Zero-point energy of ²⁰²Hg¹⁶O from local energies

The ³Π state of ²⁰²Hg¹⁶O, not rotating and with electron spin ignored, is modelled in cm⁻¹ on the whole line by

H = −6.552 d²/dx² + V, V = 2573y² + 100y³ + 50y⁴, y = 1 − e⁻ˣ < 1.

Here x = 2.4(r − 2.238) for a bond length r in Å, and the reduced mass 14.821 u gives the kinetic coefficient K = 6.552. V was fitted to B3LYP/def2-TZVPP energies from 2.04 to 2.65 Å (rms error 1 cm⁻¹ about its unrounded minimum) and made to keep a single well outside that range; the rounded numbers define H.

Enclose the lowest eigenvalue E₀, and test the spectroscopic formulas for ²⁰²Hg¹⁶O against it. All claims are about this model, not about experiment.

Bounds, including any figure marked "at least", are rounded outwards (lower ones down, upper ones up). Slacks and percentages come from the printed numbers.

Expanding, V = 2573(x² − 0.9611x³ + 0.5445x⁴ + …). Perturbation theory then gives levels Y₀₀ + ωₑ(v + ½) − ωₑxₑ(v + ½)², with ωₑ = 2√(6.552·2573) = 259.67900, ωₑxₑ = 5.99761 and Dunham's constant Y₀₀ = 0.01375.

A Morse curve D(y − η)² has levels (2v + 1)√(KD)(1 − η) − K(v + ½)². With D = 2527.9 and η = −0.001, V minus that curve is about −0.002528 − 5.056y + 45.1y² + 100y³ + 50y⁴, which is at least −0.13 (lowest at y = 0.048). So

E₀ ≥ √(6.552·2527.9)·1.001 − 6.552/4 − 0.13 ≥ 127.0.

For A = d/dx + W(y), H = K A†A + U with U = V − KW² + K(1 − y)dW/dy, so E₀ ≥ min U. A linear W repeats the Morse comparison. A term wy² in W would cancel the 100y³ at w ≈ 0.385, and keeps U bounded below for |w| < √(50/6.552) = 2.76. Take

W = −0.4806 + 19.816y + 0.384y²,
U ≈ 128.3211 − 0.00564y − 2.413y² + 0.2872y³ + 49.03y⁴.

U has minima 128.2912 at y = −0.158 and 128.2916 at y = 0.155, so E₀ ≥ 128.291. That removes 95% of the Morse bound's slack. It is still 0.062 under the best upper bound below, 128.352553. In an uncertified grid solution the discarded K⟨A†A⟩ accounts for 9.2×10⁻⁵ cm⁻¹, and the rest is the mean of U above the bound.

From above, take φ = exp(−19.33x − 19.8e⁻ˣ). Integrating by parts, 39.6⟨yⁿ⁺¹⟩ = (0.94 − n)⟨yⁿ⟩ + n⟨yⁿ⁻¹⟩, so ⟨y⟩ = 0.02374, ⟨y²⟩ = 0.02521656, ⟨y³⟩ = 0.0005239 and ⟨y⁴⟩ = 0.001883. The kinetic energy is 6.552·19.33/2, and

E₀ ≤ ⟨H⟩ ≈ 63.32508 + 64.88221 + 0.05239 + 0.09415, at most 128.3539.

The local energy Hφ/φ ≈ 128.28 − 7.784y + 4.354y² + 100y³ + 50y⁴ has variance σ² = 0.83351. Also V ≥ 2537(y + 0.003)² − 1.2, which puts E₁ above 372. Temple's inequality, E₀ ≥ ⟨H⟩ − σ²/(E₁ − ⟨H⟩), then lowers ⟨H⟩ by 0.83351/(372 − 128.3539) ≈ 0.00342, to E₀ ≥ 128.3504.

Now multiply φ by a polynomial F(y). Any positive ψ gives Barta's bound E₀ ≥ min Hψ/ψ, which is the factorization with W = −ψ′/ψ; a linear program chooses F for it. Temple's bound uses the F of lowest energy (Ritz's). Each slack is the distance below 128.352553, relative to the anharmonic shift |E₀ − ωₑ/2| = 1.49.

degree ≤ | Barta | slack | Temple | slack | Ritz (upper) | time
0 | 64.8 | 4270% | 128.3504 | 0.14% | 128.3539 | 200 ms
2 | 127.59 | 51% | 128.3502 | 0.16% | 128.3538 | 300 ms
4 | 128.16 | 13% | 128.352480 | 0.0049% | 128.352570 | 400 ms
6 | 128.340 | 0.84% | 128.352551 | 0.00013% | 128.352554 | 500 ms
8 | 128.35175 | 0.054% | 128.352552 | 6.7×10⁻⁵% | 128.352553 | 1.1 s

Barta's certificate for degree ≤ 6 is F = 1 + 0.01109y − 0.00418y² − 0.1289y³ − 0.146y⁴ − 0.098y⁵. Its local energy dips to 128.3415 at y = −0.335, 128.3406 at y = −0.036 and 128.3405 at y = 0.220, while φ has an rms width of 0.16 in y. Sturm's theorem shows that neither F nor (H − 128.34)(Fφ)/φ has a root with y ≤ 1.

Barta's bound passes Temple's for φ alone at degree 8. For ²⁰²Hg¹⁶O the best enclosure is 128.352552 ≤ E₀ ≤ 128.352553 cm⁻¹. Hence ωₑ/2 = 129.84 is too high by at least 1.4, ωₑ/2 − ωₑxₑ/4 = 128.3401 is too low by at least 0.012 and ωₑ/2 − ωₑxₑ/4 + Y₀₀ = 128.35385 is too high by at least 0.0012.

Gaps and ratios use the printed bounds unless stated. Intermediate decimals and uncertified values are each rounded from full precision. The final lower bound is the table's at degree 8, and the worked certificates are lower rungs.